Two bosons in a quartic double well, in one dimension

Two bosons (ħ = m = 1) move in the continuum on the whole line, in the potential v(x) = 0.25x⁴ − x² + 0.05x. They have the Gaussian repulsion w(r) = exp(−4r²). E is the lowest level, and E′ the second level.

Bounds, including those on v, orbital energies and Onsager's cost, are rounded outwards (lower ones down, upper ones up); a tiny safety margin can shift even round values. Gaps come from the printed numbers.

Cutting the line at ±4 with Neumann conditions can only lower E, and v ≥ 47.799 outside. With one or two particles out there, their repulsion dropped and the rest bounded as below, the energy is at least −0.308 + 47.799 = 47.491 or 2 × 47.799 = 95.598. So a lower bound for |x| < 4 holds on the whole line, up to 47.491.

Inside the cuts, orbitals 1 to 4 have energies of at least −0.308, 0.053, 1.227, 2.459. Dropping w gives E ≥ −2 × 0.308 = −0.616.

Onsager: w is positive definite, so the two particles with countercharges 0.5 and 0.4 at −1 and 0.75 have energy ≥ 0, self-terms included. In place of their repulsion, v gains 0.5w(|x + 1|) + 0.4w(|x − 0.75|), at a cost of ½(2 + 0.5² + 0.4²)w(0) + 0.2w(1.75) ≤ 1.206. The new levels inside the cuts give E ≥ −2 × 0.081 − 1.206 = −1.368, worse than dropping w.

A preliminary trial state gives E ≤ −0.44. Bazley's inequality w ≥ P[P(w + c)⁻¹P]⁻¹P − c holds for any projection P and shift c > 0. If P keeps the orbital products with energy under the cutoff −0.44 + c, all others stay at or above −0.44, and a finite matrix gives the bound. For the orbitals (1,1) alone, ⟨w⟩ ≈ 0.231 would become 1/4.555 − 0.15 ≈ 0.070 at c = 0.15. The cutoff −0.29 keeps one state and gives −0.547. The final trial state's main configurations in the first eight orbitals have these uncertified weights.
orbitals | energy | in that matrix's lowest state | in the final trial state
(1,1) | −2 × 0.308 = −0.616 | 1.0000 | 0.9292
(2,2) | 2 × 0.053 = 0.106 | left out | 0.0464
(1,2) | −0.308 + 0.053 = −0.255 | left out | 0.0208
(1,3) | −0.308 + 1.227 = 0.919 | left out | 0.0013
(3,3) | 2 × 1.227 = 2.454 | left out | 0.0012
(2,4) | 0.053 + 2.459 = 2.512 | left out | 0.0004
(4,4) | 2 × 2.459 = 4.918 | left out | 0.0002
all others | – | under 0.0005 | 0.0005

Rayleigh–Ritz with walls at ±4 gives upper bounds, and gaps are relative to w's effect, 0.169.
c | cutoff | Neumann states | lower | upper | gap | time
0.15 | −0.29 | 1 | −0.55 | −0.38 | 101% | 20 ms
1.5 | 1.06 | 4 | −0.462 | −0.438 | 14% | 30 ms
5 | 4.56 | 11 | −0.4486 | −0.4441 | 2.7% | 30 ms
15 | 14.56 | 38 | −0.44707 | −0.44676 | 0.18% | 20 ms
30 | 29.56 | 95 | −0.447009 | −0.446993 | 0.0095% | 30 ms
At the fixed cutoff 14.56, c = 0.75 gives −0.451320, c = 7.5 gives −0.447355, c = 15 gives −0.447065 and c = 16.5 gives only the omitted states' 14.56 − 16.5 = −1.94. Altogether −0.447009 ≤ E ≤ −0.446993.

The same method encloses the other states.
state | bound without w (inside the cuts) | main orbitals and weight | lower | upper | minus E
second level | −0.255 | (1,2), 95% | 0.075466 | 0.075505 | [0.522459, 0.522514]
third level | 0.106 | (2,2), 93% | 0.368733 | 0.368782 | [0.815726, 0.815791]

Other repulsions give:
w | E | E′ − E
0.1 exp(−4r²) | [−0.59333, −0.59332] | [0.37406, 0.37408]
0.25 exp(−4r²) | [−0.56233, −0.56231] | [0.39524, 0.39527]
0.5 exp(−4r²) | [−0.51709, −0.51707] | [0.43427, 0.43431]
1.5 exp(−4r²) | [−0.39715, −0.39712] | [0.61640, 0.61650]